Lower bounds from smaller clusters, for charges (−1, −1, −1, +4, −1) of masses (3, 3, 3, 1, 1) in a plane

Five point charges move in a continuous plane, with H = Σ pᵢ²/2mᵢ + Σᵢ<ⱼ qᵢqⱼ/rᵢⱼ and ħ = 1. Particles 1 to 5 have charges −1, −1, −1, +4, −1 and masses 3, 3, 3, 1, 1. E is the bottom of the spectrum, at zero total momentum. No exclusion principle is imposed, as if identical particles were bosons or all had different internal states. Labels such as 14 name groups of particles. Bound E by splitting H.

Bounds are rounded outwards (lower ones down, upper ones up). Gaps, and percentages of them, come from the printed numbers.

If H is split into pieces, E is at least the sum of their ground energies. An attraction −g/r with kinetic energy νk²/2, where the momentum k is conjugate to the separation, has the ground energy −2g²/ν. An isolated pair has ν = 1/mᵢ + 1/mⱼ:
attracting pairs | g | ν | energy alone
14, 24, 34 | 4 | 4/3 | −24
45 | 4 | 2 | −16

Drop the repulsions (12, 13, 15, 23, 25, 35) and divide each particle's kinetic energy equally among its attractions. Rounded down, the pairs get ν₁₄ = ν₂₄ = ν₃₄ = 7/12; ν₄₅ = 1.25, so E ≥ −2[3 × 16/(7/12) + 16/1.25] ≥ −190.18. Better, particle 4 gives 0.33 to 14, 0.34 to 24 and 0.33 to 34. Then ν₁₄ = ν₃₄ = 0.6633; ν₂₄ = 0.6733; ν₄₅ = 1, and E ≥ −2[2 × 16/0.6633 + 16/0.6733 + 16/1] ≥ −176.02.

At zero total momentum p₁ can be eliminated, and any combination Σcₙpₙ with cⱼ − cᵢ = 1 (and c₁ = 0) is conjugate to the separation of i and j. A semidefinite program picks
k₁₄ = 0.59p₂ + 0.59p₃ + p₄ + 0.58p₅, ν₁₄ = 0.957
k₂₄ = −0.59p₂ + 0.41p₄ − 0.01p₅, ν₂₄ = 0.957
k₃₄ = −0.59p₃ + 0.41p₄ − 0.01p₅, ν₃₄ = 0.957
k₄₅ = −0.18p₄ + 0.82p₅, ν₄₅ = 1.481
To three decimals, Σνk² is 0.666p₂² + 0.666p₃² + 1.327p₄² + 1.318p₅² + 0.666p₂·p₃ + 0.666p₂·p₄ + 0.666p₂·p₅ + 0.666p₃·p₄ + 0.666p₃·p₅ + 0.657p₄·p₅, and twice the kinetic energy is 0.667p₂² + 0.667p₃² + 1.333p₄² + 1.333p₅² + 0.667p₂·p₃ + 0.667p₂·p₄ + 0.667p₂·p₅ + 0.667p₃·p₄ + 0.667p₃·p₅ + 0.667p₄·p₅. Unrounded, the latter minus the former is positive semidefinite. So E ≥ −2[3 × 16/0.957 + 16/1.481] ≥ −121.93.

A triple can also keep part of a repulsion. Each takes a positive part of the kinetic form, which fixes its three ν (rounded here, with their shares of the isolated values; the rest of each is spent in triples that lack that pair). Its energy is at least inf (hφ)/φ for its Hamiltonian h and any φ > 0 (Barta). Here log φ is a polynomial of 255 terms in compactified distances, and Bernstein expansions verify the infimum. With optimized shares:
124 (and likewise 134, 234): potential −1.62/r₁₄ − 1.62/r₂₄ + 1/r₁₂, with ν₁₄ = 0.4848 (36%), ν₂₄ = 0.4848 (36%), ν₁₂ = 0.1525 (23%). Its pair 14 alone would have −10.83, and the triple is above −16.344.
145 (and likewise 245, 345): potential −0.76/r₁₄ − (4/3)/r₄₅ + 1/r₁₅, with ν₁₄ = 0.2129 (16%), ν₄₅ = 0.5669 (28%), ν₁₅ = 0.2543 (19%). Its pair 45 alone would have −6.272, and the triple is above −6.932.
So E ≥ −3 × 16.344 − 3 × 6.932 ≥ −69.83.

From above, 300 correlated Gaussians give E ≤ −64.16, in ball arithmetic. Relative to that energy:
pieces | E ≥ | gap | seconds
pairs, equal shares | −190.18 | 196% | –
pairs, tuned shares | −176.02 | 174% | –
pairs, mixed momenta | −121.93 | 90% | 0.02
triples | −69.83 | 8.8% | 120
Thus −69.83 ≤ E ≤ −64.16, from the row for triples. Triples close 90% of the gap that pairs leave.

The rest is uncertified. The triples' own trial energies add up to −69.17, so up to about 12% of their gap comes from bounding them, and the rest from the splitting. With the repulsions dropped, the best triples would give about −118. In the Gaussian state the repulsion is 23.7 (12, 13, 23) and 12.8 (15, 25, 35), or 63% of the pairs' gap of 57.77. Each triple's mean in that state exceeds its bound. The last column is the loss, relative to |E|, of the best splitting without that triple and its copies.
triple | mean | excess, over all copies | loss without it
124 (×3) | −15.244 | 3.300 | 48%
145 (×3) | −6.144 | 2.364 | 27%

The relaxations' optimal ⟨1/r⟩, beside the Gaussian state's:
pairs | coupling | pairs' optimum | triples' optimum | Gaussians
12, 13, 23 | +1 | dropped | 6.9 | 7.90
14, 24, 34 | −4 | 16.7 | 12 | 11.9
15, 25, 35 | +1 | dropped | 3.9 | 4.25
45 | −4 | 10.8 | 6.3 | 5.35